An electron in an island with two mirror planes and 7 facets

In nm, the crystal is cut out by z ≥ 0, x ≤ 6, y + z ≤ 11 and y + 2z ≤ 15, with their images under sign changes of x and y. Bound the lowest eigenvalue λ of the continuum −∇² with hard walls, and the confinement energy 38.1λ/m meV for an effective mass of m = 0.13 electron masses.

Bounds are rounded outwards (lower ones down, upper ones up). Gaps, percentages and energies in meV come from the printed bounds.

facet | copies | corners | area | distance from (0, 0, 4) | copies×area/distance
z = 0 | 1 | (−6, −11, 0), (6, −11, 0), (6, 11, 0), (−6, 11, 0) | 264 | 4 | 66
x = 6 | 2 | (6, −11, 0), (6, 11, 0), (6, 7, 4), (6, 0, 15/2), (6, −7, 4) | 193/2 | 6 | 193/6
y + z = 11 | 2 | (−6, 11, 0), (−6, 7, 4), (6, 7, 4), (6, 11, 0) | 48√2 | 7√2/2 | 192/7
y + 2z = 15 | 2 | (−6, 0, 15/2), (6, 0, 15/2), (6, 7, 4), (−6, 7, 4) | 42√5 | 7√5/5 | 60

The volume is 352 + 386 + 224 + 196 = 1158, and a ball of that volume has a lower level (Faber–Krahn), so λ ≥ 0.2325. A trial state that is constant on scaled copies of the surface gives λ ≤ π²Σ(area/distance)/(3×volume) ≈ π²×185.60/(3×1158.0), at most 0.5273.

The section at height z has the area S = 264 − 24z for 0 ≤ z ≤ 4 and 360 − 48z for 4 ≤ z ≤ 15/2. By Faber–Krahn in the plane it costs at least V = (2.4048255…)²π/S, so the lowest level of −f″ + Vf is a lower bound. With each slab's least V, integrate −f″ + Vf = 0.289f downwards from f(15/2) = 0:

down to z | largest S | V ≥ | −f′/f
7 | 24.00 | 0.757 | 2.08
6.5 | 48.00 | 0.378 | 1.04
6 | 72.00 | 0.252 | 0.673
5.5 | 96.00 | 0.189 | 0.465
5 | 120.0 | 0.151 | 0.320
4.5 | 144.0 | 0.126 | 0.204
4 | 168.0 | 0.108 | 0.102
3.5 | 180.0 | 0.100 | 0.0055
3 | 192.0 | 0.0946 | −0.093
2.5 | 204.0 | 0.0890 | −0.204
2 | 216.0 | 0.0841 | −0.345
1.5 | 228.0 | 0.0796 | −0.547
1 | 240.0 | 0.0757 | −0.909
0.5 | 252.0 | 0.0720 | −1.90
0 | 264.0 | 0.0688 | −59

With no node, λ ≥ 0.289. Among states even under x → −x and y → −y, Liu's Crouzeix–Raviart bound (11595 faces) puts the first two levels above 0.329 and 0.612. Given the second, Lehmann–Goerisch turns each Ritz upper bound into a lower one, here with polynomials on 57 tetrahedra:

degree | functions | lower | upper | gap/upper | time
2 | 68 | 0.351 | 0.382 | 8.1% | 20 ms
3 | 237 | 0.36794 | 0.36864 | 0.19% | 40 ms
4 | 572 | 0.368316 | 0.368391 | 0.020% | 90 ms
6 | 1968 | 0.3683607 | 0.3683657 | 0.0014% | 0.4 s

With 0.3683607 ≤ λ ≤ 0.3683657, the energy is 107.958 to 107.960 meV, of which Faber–Krahn proves 63% and the slices 78%. The lowest level that is odd under x → −x lies in [0.57336, 0.57417], by the same method, so it is 60.07 to 60.32 meV higher. The lowest level that is odd under y → −y lies in [0.56716, 0.56761], by the same method, so it is 58.26 to 58.40 meV higher.